The mixture A₆B in a one-dimensional trap, with contact forces

Six bosons A of mass 1 and one particle B of mass 6 move in ℝ, each with p²/2m + ½mx² (ħ = ω = 1). A pair at distance r has V = 0.25δ(r) for AA and V = −0.25δ(r) for AB. E is the ground-state energy.

Bounds, including those on the pairs' levels, are rounded outwards (lower ones down, upper ones up). The gap and percentages come from the printed numbers.

The total mass is 6 + 6 = 12. Post's identity makes H − 1/2 a sum of pair terms ½wp² + ½kr² + V, with k = mm′/12 and w = (m + m′)²/(12mm′). For gδ(r) the lowest level is η√(wk), where 2Γ(¾ − η/2)/Γ(¼ − η/2) = −γ and γ = g/(w³k)^¼.
pair | number | k | w | √(wk) | γ | η | level ≥
AA | 15 | 1/12 | 1/3 | 0.16667 | 1.06066 | 0.90838 | 0.1513
AB | 6 | 1/2 | 49/72 | 0.5833 | −0.3968 | 0.2378 | 0.1387
So E ≥ 0.5 + 15 × 0.1513 + 6 × 0.1387 = 3.6017.

The internal kinetic energy of A₆ can be reshared, since any normalized mix of pᵢ − P/N, pⱼ − P′/N′ and two species' relative momentum is conjugate to r, with P and P′ their total momenta. A share s from N bosons of total mass M gives like pairs w = 4s/M, and n unlike pairs √w = Σ√(s(N − 1)²/Mn) + √((M + M′)²/12MM′n). A gives 0.4 (was 1/2) to AA and 0.6 (was 1/2) to AB (7 ms to optimize).
pair | w, rounded down | √(wk) | γ | η | level ≥
AA | 0.4 × 2/3 ≥ 0.26666 | 0.1491 | 1.2539 | 0.9539 | 0.1422
AB | [√(0.6 × 25/36) + √(1/18)]² ≥ 0.77651 | 0.62310 | −0.3594 | 0.26608 | 0.1657
Now E ≥ 0.5 + 15 × 0.1422 + 6 × 0.1657 = 3.6272.

From above take exp(−½Σar²), with a = 0.044 for AA and 0.59 for AB. A pair has ⟨r²⟩ = (1/2)R and ⟨δ⟩ = 1/√(πR), where R is its resistance in a network of conductances a. Modes within A have stiffness 6 × 0.044 + 1 × 0.59 = 0.854. Energies are rounded up.
pair | R | (1/4)a(1/m + 1/m′) | (1/4)kR | ⟨V⟩ | all such pairs
AA | 2/0.854 ≈ 2.342 | 0.0220 | 0.0488 | 0.0922 | 2.4450
AB | (5/6)/0.854 + 1/3.540 ≈ 1.258 | 0.1721 | 0.1573 | −0.1257 | 1.2222
With the centre of mass, E ≤ 4.1672.

So 3.6272 ≤ E ≤ 4.1672. The gap 0.5400 is 25% of the trial state's Σ|⟨V⟩| = 2.14, and resharing closed 5% of Post's. Gaussians of the unrounded widths overshoot the reshared levels by totals of 0.4090 for AA and 0.1211 for AB, leaving 0.0099 for the trial state's extra kinetic energy and rounding. Repulsion wins, as E is above the free 3.5.

Changing only AB gives:
V for AB | A's share to AB | Post | reshared | upper
0.25δ(r) | 0.45 | 5.192 | 5.196 | 5.592
−0.125δ(r) | 0.55 | 4.095 | 4.099 | 4.538
−0.5δ(r) | 0.71 | 2.365 | 2.523 | 3.388